Nine impenetrable particles of unequal masses

Point particles of masses 1, 4, 3, 4, 3, 4, 4, 4 and 1 keep that order in a hard box of length 1. H = −Σ(1/mᵢ)∂ᵢ², and ψ vanishes at every contact, so this is a billiard in a 9-simplex. Bound its ground energy E, in units of π².

Bounds are rounded outwards (lower ones down, upper ones up). Percentages come from the printed bounds.

Equal masses m are free fermions with E = 285/m, and adding mass lowers E, so 285/4 ≤ E ≤ 285.

Let s₀, …, s₉ be the gaps. Their product φ is positive, and its local energy Hφ/φ, whose minimum is a lower bound (Barta), is 2/(s₀s₁) + 1/(2s₁s₂) + 2/(3s₂s₃) + 1/(2s₃s₄) + 2/(3s₄s₅) + 1/(2s₅s₆) + 1/(2s₆s₇) + 1/(2s₇s₈) + 2/(s₈s₉). Apply AM–GM with the weights (8, 2, 4, 3, 4, 3, 4, 3, 8)/39. The resulting monomial is least at s = (8, 10, 6, 7, 7, 7, 7, 7, 11, 8)/78, so π²E ≥ 8×39³/(6⁶·7³⁵·8³⁴·10¹⁰·11¹¹·12¹⁷·16⁴)^(1/39), or E ≥ 74.55.

Dropping the kinetic energy of every (k + 1)-th particle turns it into a wall that may stand anywhere. A block between walls costs e/length², and by Hölder the blocks together cost at least (Σ∛e)³. Unequal blocks are triangles and tetrahedra, certified by finite elements. Their e and all cube roots are rounded down.

k | frozen particles | blocks' masses and e | cost
1 | 1, 3, 5, 7, 9 | (4) 1/4; (4) 1/4; (4) 1/4; (4) 1/4 | (0.629 + 0.629 + 0.629 + 0.629)³ ≥ 15.92
1 | 2, 4, 6, 8 | (1) 1; (3) 1/3; (3) 1/3; (4) 1/4; (1) 1 | (1 + 0.693 + 0.693 + 0.629 + 1)³ ≥ 64.72
2 | 1, 4, 7 | (4, 3) 1.450; (3, 4) 1.450; (4, 1) 2.812 | (1.131 + 1.131 + 1.411)³ ≥ 49.55
2 | 2, 5, 8 | (1) 1; (3, 4) 1.450; (4, 4) 5/4; (1) 1 | (1 + 1.131 + 1.077 + 1)³ ≥ 74.51
2 | 3, 6, 9 | (1, 4) 2.812; (4, 3) 1.450; (4, 4) 5/4 | (1.411 + 1.131 + 1.077)³ ≥ 47.39
3 | 1, 5, 9 | (4, 3, 4) 3.835; (4, 4, 4) 7/2 | (1.565 + 1.518)³ ≥ 29.30
3 | 2, 6 | (1) 1; (3, 4, 3) 4.304; (4, 4, 1) 6.327 | (1 + 1.626 + 1.849)³ ≥ 89.61
3 | 3, 7 | (1, 4) 2.812; (4, 3, 4) 3.835; (4, 1) 2.812 | (1.411 + 1.565 + 1.411)³ ≥ 84.43
3 | 4, 8 | (1, 4, 3) 6.896; (3, 4, 4) 3.888; (1) 1 | (1.903 + 1.572 + 1)³ ≥ 89.61

Each particle moves in k of its k + 1 rows, so E ≥ 15.92 + 64.72 ≥ 80.64, E ≥ (49.55 + 74.51 + 47.39)/2 ≥ 85.72 and E ≥ (29.30 + 89.61 + 84.43 + 89.61)/3 ≥ 97.65. From above, try Πsᵃ, with a power a for each gap.

gap | adjacent Σ1/m | a | Σ(1/m)/(2a − 1) | mean s
s₀ | 1 | 3/2 | 1/2 | 4/38 = 0.105
s₁ | 1 + 1/4 = 5/4 | 7/4 | 1/2 | 4.5/38 = 0.118
s₂ | 1/4 + 1/3 = 7/12 | 5/4 | 7/18 | 3.5/38 = 0.092
s₃ | 1/3 + 1/4 = 7/12 | 5/4 | 7/18 | 3.5/38 = 0.092
s₄ | 1/4 + 1/3 = 7/12 | 5/4 | 7/18 | 3.5/38 = 0.092
s₅ | 1/3 + 1/4 = 7/12 | 5/4 | 7/18 | 3.5/38 = 0.092
s₆ | 1/4 + 1/4 = 1/2 | 5/4 | 1/3 | 3.5/38 = 0.092
s₇ | 1/4 + 1/4 = 1/2 | 5/4 | 1/3 | 3.5/38 = 0.092
s₈ | 1/4 + 1 = 5/4 | 7/4 | 1/2 | 4.5/38 = 0.118
s₉ | 1 | 3/2 | 1/2 | 4/38 = 0.105

With Σ(2a + 1) = 38 and the fourth column's sum, Dirichlet's integral gives π²E ≤ 37×36×(38/9)/4. A polynomial factor improves on it:

degree | terms | E ≤ | excess over 97.65 | time
0 | 1 | 142.5 | 46% | 7 ms
1 | 10 | 142.0 | 45% | 8 ms
2 | 55 | 128.8 | 32% | 10 ms
3 | 220 | 126.4 | 29% | 80 ms

So 97.65 ≤ E ≤ 126.4, where the lower bound is that of k = 3. The last trial state has the mean gaps (0.108, 0.119, 0.093, 0.093, 0.093, 0.092, 0.088, 0.088, 0.118, 0.108).